The spinless Salpeter equation for a particle of mass 1 in the soft-core Coulomb potential

In the continuum in three dimensions (ħ = c = 1), H = √(p² + 1) + V(r), with V = −0.4/√(r² + 0.25). Bound the lowest level E for ℓ = 0, 1 and 3. Gaps are relative to the binding energy below 1.

Bounds are rounded outwards (lower ones down, upper ones up); those from the best φ have an extra margin of 10⁻⁸. Gaps and other percentages come from the printed numbers.

Two local substitutes for the root give lower bounds. One is Herbst's inequality, which in the sector ℓ is |p| ≥ C/r with C = 2Γ(ℓ/2 + 1)²/Γ(ℓ/2 + ½)². It's applied after √(p² + 1) ≥ s|p| + √(1 − s²) for any s in [0, 1]. The other uses that the square root is operator monotone: for any φ(r), 1 + p² ≥ M = 1 + φ′ + (2ℓ + 2)φ/r − φ², so H ≥ V + √M if M ≥ 0. From above, the root lies below each tangent (1 + p² + μ²)/(2μ), which gives a Schrödinger operator, and Ritz's method can take it exactly in momentum space. All bounds are proved in interval arithmetic. Brackets show the gap to the best bound on the other side.

For ℓ = 0, where the binding energy is about 0.0758 (uncertified):
- With C = 2/π and s = 0.49, V + 0.49C/r ≥ −0.04777, with its minimum at r ≈ 1.2, and the mass adds about 0.87172, so E ≥ 0.823 (134%).
- φ = 0.388r/√(0.25 + r²) gives M = 1 + 1.164/√(0.25 + r²) − 0.150544r²/(0.25 + r²) − 0.388r²/(0.25 + r²)^(3/2) and E ≥ 0.9216 (3.5%), tightest at r ≈ 1.5 and ∞.
- φ = 0.386r/√(0.25 + r²) + 0.02r/(4 + r²) gives M = 1 + 1.158/√(0.25 + r²) − 0.148996r²/(0.25 + r²) + 0.06/(4 + r²) − 0.386r²/(0.25 + r²)^(3/2) − 0.01544r²/((4 + r²)√(0.25 + r²)) − 0.0404r²/(4 + r²)² and E ≥ 0.9224 (2.4%), tightest at r ≈ 2.0 and ∞.
- The best φ solves a Klein–Gordon problem: a validated node count shows 1 + p² ≥ max(0.92371 − V, 0)², so E ≥ 0.92371 (0.69%).
- The nonrelativistic tangent μ = 1 adds 1 to the level of p²/2 + V, at most −0.070351, so E ≤ 0.92965 (7.8%).
- The tangent μ = 1.064 adds about 1.001925 to the level of p²/2.128 + V, at most −0.074130, so E ≤ 0.92780 (5.4%).
- The radial function e^(−0.4r) has ⟨V⟩ ≈ −0.147981 and ⟨p²⟩ = 0.16, so Jensen's inequality would put its kinetic term below 1.077033. Its momentum density, ∝ p²/(p² + 0.16)⁴, gives about 1.072254, so E ≤ 0.92428 (0.75%).
- Polynomials of 4, 6 and 8 terms times e^(−0.8r) give E ≤ 0.9245757, 0.9242413 and 0.9242321 (1.7 s).
So 0.92371 ≤ E ≤ 0.9242321, a gap of 0.69%. The last Ritz step gained 1.8% of that.

For ℓ = 1, where the binding energy is about 0.0203 (uncertified):
- With C = π/2 and s = 0.26, V + 0.26C/r ≥ 0, with its minimum at r → ∞, and the mass adds about 0.96561, so E ≥ 0.9656 (69%).
- φ = 12/(50 + r) gives M = 1 + 48/(r(50 + r)) − 156/(50 + r)² and E ≥ 0.9781 (7.8%), tightest at r ≈ 9.0.
- φ = 10.74/(50 + r) + 0.1324r/√(2500 + r²) gives M = 1 + 0.662/√(2500 + r²) + 42.96/(r(50 + r)) − 0.01752976r²/(2500 + r²) − 2.843952r/((50 + r)√(2500 + r²)) − 126.0876/(50 + r)² − 0.1324r²/(2500 + r²)^(3/2) and E ≥ 0.979603 (0.37%), tightest at r ≈ 1.9, 9.9 and 39.
- The best φ gives E ≥ 0.9796700 (0.043%).
- The nonrelativistic tangent μ = 1 adds 1 to the level of p²/2 + V, at most −0.01987475, so E ≤ 0.9801253 (2.2%).
- The tangent μ = 1.02 adds about 1.00019608 to the level of p²/2.04 + V, at most −0.02026734, so E ≤ 0.9799288 (1.3%).
- The radial function r e^(−0.21r) has ⟨V⟩ ≈ −0.04185251 and ⟨p²⟩ = 0.0441, so Jensen's inequality would put its kinetic term below 1.02181212. Its momentum density, ∝ p⁴/(p² + 0.0441)⁶, gives about 1.02154520, so E ≤ 0.9796927 (0.11%).
- Polynomials of 4, 6 and 8 terms times r e^(−0.3r) give E ≤ 0.97968518, 0.97967897 and 0.97967882 (1.8 s).
So 0.9796700 ≤ E ≤ 0.97967882, a gap of 0.043%. The last Ritz step gained 1.7% of that.

For ℓ = 3, where the binding energy is about 0.00502 (uncertified):
- With C = 9π/8 and s = 0.12, V + 0.12C/r ≥ 0, with its minimum at r → ∞, and the mass adds about 0.992774, so E ≥ 0.99277 (44%).
- φ = 24/(200 + r) gives M = 1 + 192/(r(200 + r)) − 600/(200 + r)² and E ≥ 0.99477 (4.2%), tightest at r ≈ 38.
- φ = 28.56/(200 + r) − 0.0033r e^(−0.05r) gives M = 1 − 0.0297e^(−0.05r) + 0.000165r e^(−0.05r) − 0.00001089r²e^(−0.1r) + 228.48/(r(200 + r)) + 0.188496r e^(−0.05r)/(200 + r) − 844.2336/(200 + r)² and E ≥ 0.994948 (0.67%), tightest at r ≈ 30 and 57.
- The best φ gives E ≥ 0.994981437 (0.00059%).
- The nonrelativistic tangent μ = 1 adds 1 to the level of p²/2 + V, at most −0.0049988100, so E ≤ 0.995001190 (0.39%).
- The tangent μ = 1.005 adds about 1.0000124378 to the level of p²/2.01 + V, at most −0.0050237920, so E ≤ 0.994988646 (0.14%).
- The radial function r³ e^(−0.1r) has ⟨V⟩ ≈ −0.0099988100 and ⟨p²⟩ = 0.01, so Jensen's inequality would put its kinetic term below 1.0049875622. Its momentum density, ∝ p⁸/(p² + 0.01)¹⁰, gives about 1.0049806051, so E ≤ 0.994981796 (0.0072%).
- Polynomials of 4, 6 and 8 terms times r³ e^(−0.1r) give E ≤ 0.9949814727, 0.9949814676 and 0.9949814666 (1.5 s).
So 0.994981437 ≤ E ≤ 0.9949814666, a gap of 0.00059%. The last Ritz step gained 3.4% of that.

The step from ℓ = 0 to ℓ = 1 is therefore between 0.05543 and 0.05597.